A particle in a decomino

· A B · ·
· C D E F
G H I J ·

A to J are unit squares. Bound the lowest eigenvalue λ of the continuum −∇² in the lettered region, with ψ = 0 on its walls. How much does λ rise when one square is removed?

Bounds, including those on each rise, are rounded outwards (lower ones down, upper ones up). Gaps and rises come from the printed bounds.

Enlarging the region lowers λ, so the enclosing 5×3 box gives λ ≥ π²(1/25 + 1/9) ≥ 1.491. Rounding it into a disc of the same area 10 also lowers it (Faber–Krahn), so λ ≥ 2.4048²π/10 ≥ 1.816. Along a wall-to-wall chord of length ℓ, the kinetic energy is at least π²/ℓ² per unit probability. Summed over the axis-parallel chords through a point, 1/ℓ² is 1/16 + 1/9 = 25/144 in C, D, H and I; 1/16 + 1/4 = 5/16 in E and J; 1/9 + 1/4 = 13/36 in A and B; 1/16 + 1 = 17/16 in F and G. So λ ≥ 25π²/144 ≥ 1.713.

The inscribed 2×3 rectangle ABCDHI gives λ ≤ 13π²/36 ≤ 3.565. A better trial state mixes the normalized ground states of three rectangles, each extended by zero: u₁ on ABCDHI (2×3, level 3.565), u₂ on CDEHIJ (3×2, level 3.565) and u₃ on CDEF (4×1, level 10.49). Where they overlap, (∫uᵢuⱼ, ∫∇uᵢ·∇uⱼ) is (0.656, 1.44) for u₁u₂; (0.429, 0.737) for u₁u₃; (0.534, 1.65) for u₂u₃. These are rounded to the safe side, and ψ = 10u₁ + 9u₂ + u₃ has ∫ψ² ≥ 318.272 and ∫|∇ψ|² ≤ 959.395, so λ ≤ 3.015.

Hersch's method gives each shared edge its own number p, and adds p∫ψ² over that edge to the energy on one side and −p∫ψ² on the other, which changes nothing in total. Each square then separates into intervals with these Robin coefficients at their ends (∞ at walls), and λ is at least the lowest square's level. The table gives each interval's two coefficients and its ground state, with rounded constants and coordinates measured within the square, and adds up the exact levels, each rounded down.

square | x ends: ground state | y ends: ground state | level ≥
A | (∞, −0.4): sin(1.26x) | (−0.67, ∞): sin(0.963(1−y)) | 1.598 + 0.927 = 2.525
B | (0.4, ∞): sin(1.79(1−x)) | (−1.21, ∞): sinh(0.811(1−y)) | 3.206 − 0.658 = 2.548
C | (∞, −0.36): sin(1.30x) | (0.26, 0.67): cos(0.912y − 0.28) | 1.692 + 0.831 = 2.523
D | (0.36, 1.09): cos(1.10x − 0.32) | (0.4, 1.21): cos(1.15y − 0.34) | 1.206 + 1.316 = 2.522
E | (−1.09, 2.73): sinh(0.938(1−x) + 0.36) | (0.52, ∞): sin(1.85(1−y)) | −0.881 + 3.405 = 2.524
F | (−2.73, ∞): sinh(2.71(1−x)) | (∞, ∞): sin(πy) | −7.321 + 9.869 = 2.548
G | (∞, −2.73): sinh(2.71x) | (∞, ∞): sin(πy) | −7.321 + 9.869 = 2.548
H | (2.73, −0.44): sin(0.779x + 0.28) | (∞, −0.26): sin(1.39y) | 0.606 + 1.918 = 2.524
I | (0.44, 0.56): cos(0.959x − 0.43) | (∞, −0.4): sin(1.26y) | 0.919 + 1.598 = 2.517
J | (−0.56, ∞): sin(1.10(1−x)) | (∞, −0.52): sin(1.14y) | 1.209 + 1.309 = 2.518

Hence λ ≥ 2.517, set by I. Subdividing tightens this. Each row below uses the optimal p on its grid for the lower bound, and Rayleigh–Ritz with piecewise biquadratic functions for the upper one. Graded parts grow as 1:3:5:… from both ends.

parts per side | numbers p | functions | lower | upper | gap/upper | time
1 | 12 | 25 | 2.524 | 2.695 | 6.3% | 8 ms
2 equal | 64 | 129 | 2.580 | 2.670 | 3.4% | 20 ms
4 equal | 288 | 577 | 2.619 | 2.663 | 1.7% | 40 ms
8 equal | 1216 | 2433 | 2.640 | 2.660 | 0.75% | 0.1 s
8 graded | 1216 | 2433 | 2.6479 | 2.6576 | 0.36% | 0.1 s
16 graded | 4992 | 9985 | 2.6544 | 2.6573 | 0.11% | 0.6 s

The certificate's 2.517 closes 83% of the gap between Faber–Krahn's 1.816 and the upper bound 2.6573.

Removing a square can only raise λ. The same method encloses the new level, here for seven of the squares, favouring the well-occupied ones, beside the (uncertified) probability that each held before. Rises are measured from [2.6544, 2.6573].

removed | probability | lower | upper | rise
A | 4.2% | 3.162 | 3.170 | 18% to 20%
B | 5.6% | 3.357 | 3.362 | 26% to 27%
C | 17% | 4.284 | 4.296 | 61% to 62%
D | 36% | 7.868 | 7.903 | 196% to 198%
F | <0.1% | 2.682 | 2.687 | 0.92% to 1.3%
H, which cuts off G | 7.8% | 3.620 | 3.635 | 36% to 37%
I | 17% | 4.438 | 4.449 | 67% to 68%